The hyperfine ground state of a trapped electron with 78 nuclei

A spin 1/2, S₁, has H = Σ A S₁·I (model values, MHz) with 6 × ²³Na (I = 3/2, A = 50), 6 × ³⁵Cl (I = 3/2, A = 30), 6 × ¹⁹F (I = 1/2, A = 24), 12 × ³⁹K (I = 3/2, A = 20), 24 × ²³Na (I = 3/2, A = 10) and 24 × ²³Na (I = 3/2, A = 1). Bound the lowest energy E₀.

Bounds are rounded outwards (lower ones down, upper ones up), term by term in the sums for δ. Errors come from the printed bounds.

E₀ is at least the sum of the minima of H's parts, and for spins a ≤ b a dot product lies between −a(b+1) and ab. Nucleus by nucleus, E₀ ≥ −6×50×(1/2)×(3/2 + 1) − 6×30×(1/2)×(3/2 + 1) − 6×24×(1/2)×(1/2 + 1) − 12×20×(1/2)×(3/2 + 1) − 24×10×(1/2)×(3/2 + 1) − 24×1×(1/2)×(3/2 + 1) = −1338.

Call the groups' total spins S₂ to S₇. A star of bonds has no sign problem, so by Perron–Frobenius the ground state has each at its largest size, K = 6×3/2 = 9 for S₂, 6×3/2 = 9 for S₃, 6×1/2 = 3 for S₄, 12×3/2 = 18 for S₅, 24×3/2 = 36 for S₆ and 24×3/2 = 36 for S₇. Lieb–Mattis gives its total spin, S = |9 + 9 + 3 + 18 + 36 + 36 − 1/2| = 221/2. The collinear state gives E₀ ≤ −(1/2)×(50×9 + 30×9 + 24×3 + 20×18 + 10×36 + 1×36) = −774, and group by group E₀ ≥ −50×(1/2)×(9 + 1) − 30×(1/2)×(9 + 1) − 24×(1/2)×(3 + 1) − 20×(1/2)×(18 + 1) − 10×(1/2)×(36 + 1) − 1×(1/2)×(36 + 1) = −841.5.

Slice the couplings into nested layers, each with one coupling to a sum of spins S(…):
  20 S₁·S₂ ≥ −20×(1/2)×(9 + 1) = −100
  6 S₁·S(2,3) ≥ −6×(1/2)×(18 + 1) = −57
  4 S₁·S(2,3,4) ≥ −4×(1/2)×(21 + 1) = −44
  10 S₁·S(2,3,4,5) ≥ −10×(1/2)×(39 + 1) = −200
  9 S₁·S(2…6) ≥ −9×(1/2)×(75 + 1) = −342
  S₁·S(2…7) ≥ −1×(1/2)×(111 + 1) = −56
So E₀ ≥ −799.

For spin 1/2 and A > 0 the ground state has every group up and the central spin down, mixed with single flip-flops. Its energy is −ΣAK/2 − δ, where the secular equation reads δ = Σ A²K/(2ΣAK + 2δ − A). Here 2ΣAK = 3096 and A²K = 50²×9 = 22500, 30²×9 = 8100, 24²×3 = 1728, 20²×18 = 7200, 10²×36 = 3600, 1²×36 = 36. The right side falls with δ, so upper and lower bounds alternate, starting from half the largest A:
  δ ≤ 25 gives δ ≥ 22500/3096 + 8100/3116 + 1728/3122 + 7200/3126 + 3600/3136 + 36/3145 ≥ 7.26 + 2.59 + 0.55 + 2.3 + 1.14 + 0.01 = 13.85
  δ ≥ 13.85 gives δ ≤ 22500/3073.7 + 8100/3093.7 + 1728/3099.7 + 7200/3103.7 + 3600/3113.7 + 36/3122.7 ≤ 7.33 + 2.62 + 0.56 + 2.32 + 1.16 + 0.02 = 14.01
  δ ≤ 14.01 gives δ ≥ 22500/3074.02 + 8100/3094.02 + 1728/3100.02 + 7200/3104.02 + 3600/3114.02 + 36/3123.02 ≥ 7.319 + 2.617 + 0.557 + 2.319 + 1.156 + 0.011 = 13.979
  δ ≥ 13.979 gives δ ≤ 22500/3073.958 + 8100/3093.958 + 1728/3099.958 + 7200/3103.958 + 3600/3113.958 + 36/3122.958 ≤ 7.32 + 2.619 + 0.558 + 2.32 + 1.157 + 0.012 = 13.986
So E₀ ≥ −(3096/4 + 13.986) = −787.986, and E₀ ≤ −787.979.

From above, couple spins of sizes a and b to c (a ⊗ b → c), step by step. In a coupled state Sᵢ acts as gᵢS(X) (projection theorem), with g = 1 at first. Joining X to Y adds the energy G times the product S(X)·S(Y), where G = Σ A gᵢgⱼ over the bonds between them:
  Align S(2…6) to 75: g = 1/25 for spin 3, 3/25 for spin 9, 6/25 for spin 18 and 12/25 for spin 36.
  S₁ with S(2…6), 1/2 ⊗ 75 → 149/2: product (5624.75 − 0.75 − 5700)/2 = −38, G = 50×(3/25) + 30×(3/25) + 24×(1/25) + 20×(6/25) + 10×(12/25) = 20.16, energy −766.08; g scales by (0.75 − 38)/5624.75 = −1/151 and 152/151.
  S(1…6) with S₇, 149/2 ⊗ 36 → 221/2: product (12320.75 − 5624.75 − 1332)/2 = 2682, G = 1×(−1/151) = −1/151, energy −2682/151.
So E₀ ≤ −766.08 − 2682/151 < −783.84, with S = 221/2.

Diagonalizing 7 states certifies −787.9822 ≤ E₀ ≤ −787.9821 MHz. Measured from the upper end, and relative to the 13.9821 that it gains below the collinear state, the errors are 3934% for nuclei, 383% for groups, 79% for layers, 0.028% for δ's lower bound on E₀ and 30% for the coupled state. At total Sᶻ = 221/2, ⟨Sᶻ⟩ ≈ −0.491 for S₁, 8.995 for S₂, 8.998 for S₃, 3.000 for S₄, 17.999 for S₅, 35.999 for S₆ and 36.000 for S₇.